Lowest level of a polyomino of 18 squares with free and hard walls

A B C D ·
E F G H ·
I J K L M
N O P Q R

In the union of these 18 unit squares, a particle has the energy ∫|∇ψ|² + ∮αψ², so that ∂ψ/∂n + αψ = 0 on the boundary. Here α = ∞ (hard, ψ = 0) along the right of DH; and α = 0 (free, or Neumann) on every other wall. Bound the lowest eigenvalue λ, in the continuum. How does λ respond to a change of one wall?

Bounds are rounded outwards (lower ones down, upper ones up). Gaps come from the printed bounds.

Along a straight run of squares, the energy per unit probability is at least the lowest level of an interval with the same length and end coefficients.

direction | runs | length | α at the ends | level ≥
along x | ABCD, EFGH | 4 | 0, ∞ | 0.1542
along x | IJKLM, NOPQR | 5 | 0, 0 | 0
along y | AEIN, BFJO, CGKP, DHLQ | 4 | 0, 0 | 0
along y | MR | 2 | 0, 0 | 0

No square's two runs are cheaper than I's, so slicing gives only λ ≥ 0.

From above, try a piecewise bilinear ψ with these corner values:

18 17 13  7  0  ·
18 17 13  7  0  ·
18 17 14  9  0  6
19 18 15 11  8  6
19 18 15 12  9  8

Summed over A to R, ∫|∇ψ|² = (6 + 96 + 216 + 294 + 6 + 76 + 196 + 394 + 12 + 60 + 136 + 402 + 184 + 6 + 54 + 76 + 60 + 28)/6 = 1151/3 and ∫ψ² = (11028 + 8148 + 3708 + 588 + 11028 + 8410 + 4258 + 772 + 11670 + 9246 + 5470 + 1956 + 976 + 12324 + 9828 + 6358 + 3630 + 2176)/36 = 55787/18. So λ ≤ 6906/55787 ≤ 0.1238.

Hersch's method gives each shared edge its own number p, and adds p∫ψ² over that edge to the energy on one side and −p∫ψ² on the other, which changes nothing in total. Each square then separates into intervals with these Robin coefficients at their ends (α at walls), and λ is at least the lowest square's level. The table gives each interval's two coefficients and its ground state, with rounded constants and coordinates measured within the square, and adds up the exact levels, each rounded down.

square | x ends: ground state | y ends: ground state | level ≥
A | (0, 0.13): cos(0.353x) | (−0.04, 0): cosh(0.201(1−y)) | 0.1245 − 0.0406 = 0.0839
B | (−0.13, 0.31): cos(0.363x + 0.34) | (−0.05, 0): cosh(0.225(1−y)) | 0.1317 − 0.0509 = 0.0808
C | (−0.31, 0.9): sin(0.509(1−x) + 0.51) | (−0.16, 0): cosh(0.411(1−y)) | 0.2591 − 0.1690 = 0.0901
D | (−0.9, ∞): sin(0.542(1−x)) | (−0.18, 0): cosh(0.437(1−y)) | 0.2940 − 0.1914 = 0.1026
E | (0, 0.1): cos(0.311x) | (−0.05, 0.04): cosh(0.110(1−y) + 0.38) | 0.0967 − 0.0121 = 0.0846
F | (−0.1, 0.23): cos(0.320x + 0.30) | (−0.07, 0.05): cosh(0.154(1−y) + 0.34) | 0.1025 − 0.0237 = 0.0788
G | (−0.23, 0.5): cos(0.377x + 0.55) | (−0.19, 0.16): cosh(0.247(1−y) + 0.77) | 0.1420 − 0.0611 = 0.0809
H | (−0.5, ∞): sin(1.17(1−x)) | (−0.97, 0.18): cosh(1.13(1−y) + 0.16) | 1.3585 − 1.2749 = 0.0836
I | (0, 0.07): cos(0.262x) | (−0.03, 0.05): cos(0.136y + 0.22) | 0.0683 + 0.0183 = 0.0866
J | (−0.07, 0.15): cos(0.260x + 0.26) | (−0.05, 0.07): cos(0.128y + 0.37) | 0.0676 + 0.0163 = 0.0839
K | (−0.15, 0.23): cos(0.211x + 0.62) | (−0.13, 0.19): cos(0.186y + 0.61) | 0.0443 + 0.0346 = 0.0789
L | (−0.23, −0.21): cosh(0.676(1−x) − 0.32) | (−0.14, 0.97): cos(0.734y + 0.19) | −0.4568 + 0.5393 = 0.0825
M | (0.21, 0): cos(0.443(1−x)) | (−0.11, 0): cosh(0.338(1−y)) | 0.1960 − 0.1142 = 0.0818
N | (0, 0.06): cos(0.243x) | (0, 0.03): cos(0.172y) | 0.0588 + 0.0297 = 0.0885
O | (−0.06, 0.1): cos(0.183x + 0.32) | (0, 0.05): cos(0.222y) | 0.0335 + 0.0491 = 0.0826
P | (−0.1, 0.07): cosh(0.193(1−x) + 0.38) | (0, 0.13): cos(0.353y) | −0.0374 + 0.1245 = 0.0871
Q | (−0.07, 0.02): cosh(0.229(1−x) + 0.088) | (0, 0.14): cos(0.366y) | −0.0523 + 0.1337 = 0.0814
R | (−0.02, 0): cosh(0.142(1−x)) | (0, 0.11): cos(0.326y) | −0.0202 + 0.1060 = 0.0858

Hence λ ≥ 0.0788, set by F. Subdividing tightens this. Each row below uses the optimal p on its grid for the lower bound, and Rayleigh–Ritz with piecewise biquadratic functions for the upper one. Graded parts grow as 1:3:5:… from both ends.

parts per side | numbers p | functions | lower | upper | gap/upper | time
1 | 27 | 86 | 0.0840 | 0.1126 | 25% | 10 ms
2 equal | 126 | 316 | 0.0915 | 0.1096 | 17% | 20 ms
4 graded | 540 | 1208 | 0.0983 | 0.1064 | 7.6% | 60 ms
8 graded | 2232 | 4720 | 0.1016 | 0.1051 | 3.3% | 0.2 s
16 graded | 9072 | 18656 | 0.1031 | 0.1046 | 1.4% | 0.9 s

With a single wall changed, the same two methods give these enclosures of λ, for five of the six walls.

wall | α | lower | upper
top of ABCD | 0 → ∞ | 0.2024 | 0.2064
right of MR | 0 → ∞ | 0.1327 | 0.1332
top of M | 0 → ∞ | 0.1233 | 0.1235
left of AEIN | 0 → ∞ | 0.3121 | 0.3206
bottom of NOPQR | 0 → ∞ | 0.3015 | 0.3020